Three-spin clusters in a Heisenberg magnet on a graph of five sites and six bonds

Site i has spin sᵢ and spin vector Sᵢ (ħ = 1). Enclose the lowest eigenvalue E₀ of
  (a) H = S₁·S₂ + S₁·S₃ + 4S₂·S₃ + 2S₂·S₄ + 2S₃·S₄ + S₄·S₅, with all spins 1/2
  (b) H = 4S₁·S₂ + 4S₁·S₃ + 2S₂·S₃ + 4S₂·S₄ + 4S₃·S₄ + 3S₄·S₅, with all spins 1/2
  (c) H = S₁·S₂ + S₁·S₃ + 2S₂·S₃ + 2S₂·S₄ + 2S₃·S₄ + S₄·S₅, with all spins 1/2

Bounds are rounded outwards (lower ones down, upper ones up). Percentages come from the rounded numbers as printed.

(a) Giving each term its own lowest eigenvalue, E₀ ≥ −33/4. On the doublets of three spins ½, the swaps 2Sᵢ·Sⱼ + ½ act as reflections in mirrors 60° apart. So a cluster with couplings u, v, w has the levels −(u + v + w)/4 ± R/2, with R² = u² + v² + w² − uv − uw − vw, and a quartet at (u + v + w)/4. Split H into these parts:
  S₂·S₃ ≥ −3/4
  S₄·S₅ ≥ −3/4
  S₁·S₂ + S₁·S₃ + S₂·S₃ has R² = 1 + 1 + 1 − 1 − 1 − 1 = 0, minimum −3/4
  2S₂·S₃ + 2S₂·S₄ + 2S₃·S₄ has R² = 4 + 4 + 4 − 4 − 4 − 4 = 0, minimum −3/2
The shared terms add up: 1 + 1 + 2 = 4 for S₂·S₃. So E₀ ≥ −15/4 = −3.75.

For an upper bound, take the state with
  the singlets S₂·S₃ = S₄·S₅ = −3/4
  S₁ᶻ = 1/2
A bond between separate factors of the state gives ⟨Sᵢᶻ⟩⟨Sⱼᶻ⟩. This gives ⟨H⟩ = 4·(−3/4) − 3/4 = −15/4 = −3.75. The bounds meet, so E₀ = −15/4 = −3.75.

(b) Term by term, E₀ ≥ −63/4. Split H into these parts:
  (7/2)S₁·S₂ + (7/2)S₁·S₃ has R² = 49/4 + 49/4 − 49/4 = 49/4, minimum −7/2
  (1/2)S₁·S₂ + (1/2)S₂·S₄ has R² = 1/4 + 1/4 − 1/4 = 1/4, minimum −1/2
  (1/2)S₁·S₃ + (1/2)S₃·S₄ has R² = 1/4, minimum −1/2
  2S₂·S₃ + 2S₂·S₄ + 2S₃·S₄ has R² = 0, minimum −3/2
  (3/2)S₂·S₄ + (3/2)S₄·S₅ has R² = 9/4 + 9/4 − 9/4 = 9/4, minimum −3/2
  (3/2)S₃·S₄ + (3/2)S₄·S₅ has R² = 9/4, minimum −3/2
Here 7/2 + 1/2 = 4 for S₁·S₂, S₁·S₃; 1/2 + 2 + 3/2 = 4 for S₂·S₄, S₃·S₄; 3/2 + 3/2 = 3 for S₄·S₅. So E₀ ≥ −9.

For an upper bound, take 2a + 2b − c − d, where a = (1,2)(3,4), b = (1,3)(2,4), c = (1,2)(4,5), d = (1,3)(4,5) are products of singlets (↑↓ − ↓↑)/√2, with the free spin up. Between two of them, Sᵢ·Sⱼ is −3/4 or 3/4 times the overlap if their bonds link i to j in an odd or even number of steps, and otherwise 0. So
  ⟨a|H|a⟩ = (3/4)(−4 − 4) = −6
  ⟨a|b⟩ = 1/2, ⟨a|H|b⟩ = (3/8)(−4 − 4 + 2 − 4 − 4) = −21/4
  ⟨a|c⟩ = −1/2, ⟨a|H|c⟩ = (−3/8)(−4 − 4 − 3) = 33/8
  ⟨a|d⟩ = −1/4, ⟨a|H|d⟩ = (−3/16)(−4 − 4 + 2 − 4 − 4 − 3) = 51/16
  ⟨b|H|b⟩ = (3/4)(−4 − 4) = −6
  ⟨b|c⟩ = −1/4, ⟨b|H|c⟩ = (−3/16)(−4 − 4 + 2 − 4 − 4 − 3) = 51/16
  ⟨b|d⟩ = −1/2, ⟨b|H|d⟩ = (−3/8)(−4 − 4 − 3) = 33/8
  ⟨c|H|c⟩ = (3/4)(−4 − 3) = −21/4
  ⟨c|d⟩ = 1/2, ⟨c|H|d⟩ = (3/8)(−4 − 4 + 2 − 3) = −27/8
  ⟨d|H|d⟩ = (3/4)(−4 − 3) = −21/4
and ⟨H⟩ = [4·(−6) + 8·(−21/4) − 4·(33/8) − 4·(51/16) + 4·(−6) − 4·(51/16) − 4·(33/8) − 21/4 + 2·(−27/8) − 21/4]/[4 + 8·(1/2) − 4·(−1/2) − 4·(−1/4) + 4 − 4·(−1/4) − 4·(−1/2) + 1 + 2·(1/2) + 1] = −221/28 ≤ −7.8928.

Hence −9 ≤ E₀ ≤ −7.8928, a gap of 14% of the trial energy's depth below the spectrum's mean (at 0). Numerically (uncertified) E₀ ≈ −7.9415, so the lower bound has 96% of the slack.

(c) Term by term, E₀ ≥ −27/4. Split H into these parts:
  S₁·S₂ + S₁·S₃ + (1/2)S₂·S₃ has R² = 1 + 1 + 1/4 − 1 − 1/2 − 1/2 = 1/4, minimum −7/8
  (3/2)S₂·S₃ + (3/2)S₂·S₄ + (3/2)S₃·S₄ has R² = 9/4 + 9/4 + 9/4 − 9/4 − 9/4 − 9/4 = 0, minimum −9/8
  (1/2)S₂·S₄ + (1/2)S₄·S₅ has R² = 1/4, minimum −1/2
  (1/2)S₃·S₄ + (1/2)S₄·S₅ has R² = 1/4, minimum −1/2
Here 1/2 + 3/2 = 2 for S₂·S₃; 3/2 + 1/2 = 2 for S₂·S₄, S₃·S₄; 1/2 + 1/2 = 1 for S₄·S₅. So E₀ ≥ −3.

For an upper bound, take 2a + 2b − c, where a = (1,2)(3,4), b = (1,3)(2,4), c = (1,2)(4,5). So
  ⟨a|H|a⟩ = (3/4)(−1 − 2) = −9/4
  ⟨a|b⟩ = 1/2, ⟨a|H|b⟩ = (3/8)(−1 − 1 + 2 − 2 − 2) = −3/2
  ⟨a|c⟩ = −1/2, ⟨a|H|c⟩ = (−3/8)(−1 − 2 − 1) = 3/2
  ⟨b|H|b⟩ = (3/4)(−1 − 2) = −9/4
  ⟨b|c⟩ = −1/4, ⟨b|H|c⟩ = (−3/16)(−1 − 1 + 2 − 2 − 2 − 1) = 15/16
  ⟨c|H|c⟩ = (3/4)(−1 − 1) = −3/2
and ⟨H⟩ = [4·(−9/4) + 8·(−3/2) − 4·(3/2) + 4·(−9/4) − 4·(15/16) − 3/2]/[4 + 8·(1/2) − 4·(−1/2) + 4 − 4·(−1/4) + 1] = −165/64 ≤ −2.5781.

Hence −3 ≤ E₀ ≤ −2.5781, a gap of 16% of the trial energy's depth below the spectrum's mean (at 0). Numerically E₀ ≈ −2.6008, so the lower bound has 95% of the slack.